Two protons and three neutrons in the 0f7/2 shell with J = 0 and J = 1 pairing: bounds on the lowest I = 7/2, T = 1/2 level

Two protons and three neutrons occupy one j = 7/2 orbit, a finite basis of 16 states, as in the simplest model of ⁴⁵Ti on a ⁴⁰Ca core. In MeV,
H = −n₀ − 0.25 n₁,
where n_J counts the pairs of angular momentum J = 0, …, 7 (isospin 1 for even J, 0 for odd). Bound E, the lowest of the ten levels with total spin I = 7/2 and isospin T = 1/2.

After allowing for any numerical error, bounds are rounded outwards (lower ones down, upper ones up). Gaps and percentages come from the printed numbers.

⟨H⟩ depends only on the mean n_J ≥ 0, so minimizing it under any conditions that every state obeys bounds E from below. There are 5·4/2 = 10 pairs, so E ≥ 10·(−1) = −10. Written as a sum over pairs, T² fixes Y = n₀ + n₂ + n₄ + n₆ at T(T + 1)/2 + 3·5·3/8 = 6. Likewise I² fixes X = 2 n₁ + 6 n₂ + 12 n₃ + 20 n₄ + 30 n₅ + 42 n₆ + 56 n₇ at I(I + 1) + 5·3·j(j + 1) = 63/4 + 945/4 = 252. These sum rules give −5.334, at n₀ = 16/3, n₆ = 2/3 and n₇ = 4.

The square of the rank-k multipole operator (k = 2, …, 7) can't be negative. Recoupled into pairs, it is G_k = 5 + 2 Σ R_k(J) n_J ≥ 0, with R_k(J) = −8(−1)^J{7/2 7/2 J; 7/2 7/2 k} (a 6j symbol). The isovector one (k ≥ 1) is G′_k = 15 + 2 (Σ_(J even) − 3 Σ_(J odd)) R_k(J) n_J ≥ 0. The SO(5) quasi-spin Casimir gives n₀ = [(5 − v)(17 − v)/4 + t(t + 1) − 3/4]/8 at seniority v and reduced isospin t. State counting allows (v, t) = (1, 1/2), (3, 1/2) and (5, 1/2), with n₀ = 2, 7/8 and 0, so n₀ ≤ 2.

Of these 14 inequalities the minimum violates six. Each step imposes the violated one that raises the bound most. Only the closest runners-up are named, and bounds come from the unrounded minima.
1. Imposing n₀ ≤ 2 gives E ≥ −2.649, at n₀ = 2, n₁ = 70/27, n₆ = 4 and n₇ = 38/27. In its place, G₅ (which was −5.7) would give −3.587, G₇ (which was −5.7) would give −3.909 and G₃ (which was −4.7) would give −4.181.
2. G₃ = 5 − (462 n₀ + 286 n₁ + 22 n₂ − 186 n₃ − 202 n₄ + 6 n₅ + 238 n₆ − 98 n₇)/231 is −5.73 there. Imposing G₃ ≥ 0 gives E ≥ −2.422, at n₀ = 2, n₁ ≈ 1.69, n₄ ≈ 2.22, n₆ ≈ 1.78 and n₇ ≈ 2.31. In its place, G′₇ (which was −1.1) would give −2.586, G₅ (which was −0.19) would give −2.626 and G′₂ (which was −0.20) would give −2.645.
3. G₅ = 5 − (6006 n₀ + 286 n₁ − 3146 n₂ + 78 n₃ + 2678 n₄ − 2178 n₅ + 742 n₆ − 98 n₇)/3003 is −1.51 there. Imposing G₅ ≥ 0 gives E ≥ −2.352, at n₀ = 2, n₁ ≈ 1.41, n₂ ≈ 0.814, n₄ ≈ 1.58, n₆ = 103/64 and n₇ ≈ 2.59.
Now all 14 hold. The linear program's multipliers give a certificate, in which no term after the first is negative in this sector. Using Σ n_J = 10,
H = −7225/3072 + (11/96) n₃ + (13/192) n₅ + (143/192) (2 − n₀) + (77/1536) G₃ + (143/3072) G₅ + (49/384) (Y − 6) + (1/336) (X − 252) ≥ −7225/3072.
Leaving out one group at a time, the linear program falls to −2.694 without seniority and to −2.586 without the odd-rank G_k, and can spare the G′_k or the even-rank G_k.

Trial states in this sector bound E from above. The one of seniority 1, with n_J ≈ 2.00, 0.33, 0.74, 0.78, 1.33, 1.22, 1.93, 1.67, gives E ≤ −2.083. One of greatest G₂, with n_J ≈ 1.12, 0.78, 2.33, 0.59, 0.97, 0.15, 1.58, 2.48, gives E ≤ −1.310. The best I = 7/2, T = 1/2 vector in 103 determinants (20 ms), with n_J ≈ 1.99, 0.40, 0.79, 0.68, 1.37, 1.16, 1.84, 1.76, gives E ≤ −2.091. The best vector's excess of 0.261 MeV over −2.352 comes from the certificate's terms (multiplier times value in the unrounded state), led by (13/192)·1.16 for n₅ (30%), (11/96)·0.681 for n₃ (30%), (77/1536)·1.01 for G₃ (19%), (143/3072)·1.02 for G₅ (18%) and (143/192)·0.00837 for (2 − n₀) (2%). The other 1% is rounding.

For O of the form a†a†a† (T1) or a†a†a (T2), the three-body terms of O†O + OO† ≥ 0 cancel, which leaves 37 matrix conditions on the n_J, of size ≤ 8. Step 3 violates twelve, above all T2 at rank 3/2 and isospin 1/2. That one implies −57 n₀ − 82 n₁ + 118 n₂ + 68 n₃ + n₄ + 137 n₅ − 12 n₆ − 6 n₇ ≥ 0, where step 3 has −167, and this cut alone gives −2.254. With all 37, a minimum (uncertified) has n_J ≈ 2.00, 0.91, 1.16, 0.00, 1.45, 0.66, 1.39, 2.43.
conditions | E ≥ | gap | time
sum rules | −5.334 | 181% | <1 ms
linear program | −2.352 | 15% | 2 ms
+ T1 | −2.352 | 15% | 30 ms
+ T2 | −2.228 | 7.6% | 70 ms
Gaps to the upper bound are shares of the 1.793 MeV of binding below −0.298, the mean energy of all T = 1/2 states. So −2.228 ≤ E ≤ −2.091 MeV, with the lower bound from the T2 row, whose own certificate isn't printed.

For 5 nucleons and I = 7/2, each isospin has its own value of Y, and so its own two lower bounds and upper bound:
T | levels | linear program | + T1, T2 | E ≤
1/2 | 10 | −2.36 | −2.23 | −2.09
3/2 | 6 | −1.89 | −1.80 | −1.68
5/2 | 1 | −1.00 | −1.00 | −0.99
This proves that T = 1/2 lies lowest, by at least 0.29 MeV.